Three protons and five neutrons in the 0d5/2 shell with a Gaussian force: bounds on the lowest I = 4, T = 1 level

Three protons and five neutrons occupy one j = 5/2 orbit, a finite basis of 12 states, as in the simplest model of ²⁴Na on a ¹⁶O core. In MeV,
H = −2 n₀ − 1.1 n₁ − 0.5 n₂ − 0.68 n₃ − 0.24 n₄ − 1.22 n₅,
where n_J counts the pairs of angular momentum J = 0, …, 5 (isospin 1 for even J, 0 for odd). The pair energies come, scaled and rounded, from an attraction ∝ exp(−r²/μ²) that acts only in even partial waves, with μ = 0.5 in units of the oscillator length. Bound E, the lowest of the two levels with total spin I = 4 and isospin T = 1.

Bounds are rounded outwards (lower ones down, upper ones up). Gaps and percentages come from the printed numbers.

⟨H⟩ depends only on the mean n_J ≥ 0, so minimizing it under any conditions that every state obeys bounds E from below. There are 8·7/2 = 28 pairs, so E ≥ 28·(−2) = −56. Written as a sum over pairs, T² fixes Y = n₀ + n₂ + n₄ at T(T + 1)/2 + 3·8·6/8 = 19. Likewise I² fixes X = 2 n₁ + 6 n₂ + 12 n₃ + 20 n₄ + 30 n₅ at I(I + 1) + 8·6·j(j + 1) = 20 + 420 = 440. These sum rules give −34.02, at n₀ = 21/2, n₄ = 17/2 and n₅ = 9.

The square of the rank-k multipole operator (k = 2, …, 5) can't be negative. Recoupled into pairs, it is G_k = 8 + 2 Σ R_k(J) n_J ≥ 0, with R_k(J) = −6(−1)^J{5/2 5/2 J; 5/2 5/2 k} (a 6j symbol). The isovector one (k ≥ 1) is G′_k = 24 + 2 (Σ_(J even) − 3 Σ_(J odd)) R_k(J) n_J ≥ 0. The four holes form pairs too. In a channel of w = 2J + 1 (singlet) or 3(2J + 1) (triplet) states, reordering the operators counts h_J = n_J + w(1 − 2·8/12) ≥ 0 of them, so n₀ ≥ 1, n₁ ≥ 1, n₂ ≥ 5, n₃ ≥ 7/3, n₄ ≥ 9 and n₅ ≥ 11/3. The SO(5) quasi-spin Casimir gives n₀ = [(8 − v)(10 − v)/4 + t(t + 1) − 2]/6 at seniority v and reduced isospin t. State counting allows (v, t) = (2, 1) and (4, 1), with n₀ = 2 and 1, so n₀ ≤ 2.

Of these 16 inequalities the minimum violates nine. Each step imposes the violated one that raises the bound most. Only the closest runners-up are named, and bounds come from the unrounded minima.
1. Imposing n₀ ≤ 2 gives E ≥ −22.22, at n₀ = 2, n₂ = 85/7, n₄ = 34/7 and n₅ = 9. In its place, G₅ (which was −13) would give −25.72, G₃ (which was −19) would give −26.81 and G′₁ (which was −33) would give −27.33.
2. Imposing n₃ ≥ 7/3 gives E ≥ −20.18, at n₀ = 2, n₂ = 64/7, n₃ = 7/3, n₄ = 55/7 and n₅ = 20/3. In its place, G′₁ (which was −33) would give −20.56, n₄ ≥ 9 would give −20.90 and G₅ (which was −4.9) would give −21.09.
3. G′₁ = 24 − (70 n₀ − 186 n₁ + 46 n₂ − 66 n₃ − 10 n₄ + 150 n₅)/35 is −13.9 there. Imposing G′₁ ≥ 0 gives E ≥ −19.48, at n₀ = 2, n₁ = 61/56, n₂ = 195/28, n₃ = 7/3, n₄ = 281/28 and n₅ ≈ 5.58. In its place, n₁ ≥ 1 would give −19.54.
Now all 16 hold. The linear program's multipliers give a certificate, in which no term after the first is negative in this sector. Using Σ n_J = 28,
H = −487/25 + (243/175) (2 − n₀) + (81/175) h₃ + (1/20) G′₁ + (22/25) (Y − 19) + (9/700) (X − 440) ≥ −487/25.
Leaving out one group at a time, the linear program falls to −20.58 without seniority, to −20.20 without the hole pairs and to −19.54 without the G′_k, and can spare the even-rank G_k or the odd-rank G_k.

Trial states in this sector bound E from above. One of greatest G₂, with n_J ≈ 1.78, 1.49, 6.39, 2.40, 10.83, 5.11, gives E ≤ −18.86. The best I = 4, T = 1 vector in 7 determinants (8 ms), with n_J ≈ 1.96, 1.45, 6.00, 2.57, 11.04, 4.98, gives E ≤ −18.98. The best vector's excess of 0.50 MeV over −19.48 comes from the certificate's terms (multiplier times value in the unrounded state), led by (1/20)·6.56 for G′₁ (66%), (81/175)·0.238 for h₃ (22%) and (243/175)·0.0407 for (2 − n₀) (11%). The other 1% is rounding.

For O of the form a†a†a† (T1) or a†a†a (T2), the three-body terms of O†O + OO† ≥ 0 cancel, which leaves 25 matrix conditions on the n_J, of size ≤ 6. Step 3 violates three, above all T2 at rank 5/2 and isospin 1/2. With all 25, a minimum (uncertified) has n_J ≈ 2.00, 1.31, 6.52, 2.33, 10.48, 5.35.
conditions | E ≥ | gap | time
sum rules | −34.02 | 1122% | <1 ms
linear program | −19.48 | 37% | 1 ms
+ T1 | −19.48 | 37% | 20 ms
+ T2 | −19.34 | 27% | 40 ms
Gaps to the upper bound are shares of the 1.34 MeV of binding below −17.64, the mean energy of all T = 1 states. So −19.34 ≤ E ≤ −18.98 MeV, with the lower bound from the T2 row, whose own certificate isn't printed.

Nearby spins have these numbers of levels, two lower bounds and upper bound.
I | levels | linear program | + T1, T2 | E ≤
1 | 2 | −19.23 | −19.05 | −18.32
2 | 2 | −19.66 | −19.51 | −18.88
3 | 3 | −19.12 | −18.97 | −18.32
4 | 2 | −19.48 | −19.34 | −18.98
5 | 2 | −18.89 | −18.78 | −18.46
6 | 1 | −17.74 | −17.64 | −17.15
7 | 1 | −17.48 | −17.43 | −17.23
The lowest T = 1 level lies at or below −18.98. Run on all 7 possible spins, the linear program leaves I ≤ 4 for it, the least bound among the rest being −18.89 at I = 5. Adding T1 and T2 leaves I = 1, 2 or 4, the least bound among the rest being −18.97 at I = 3.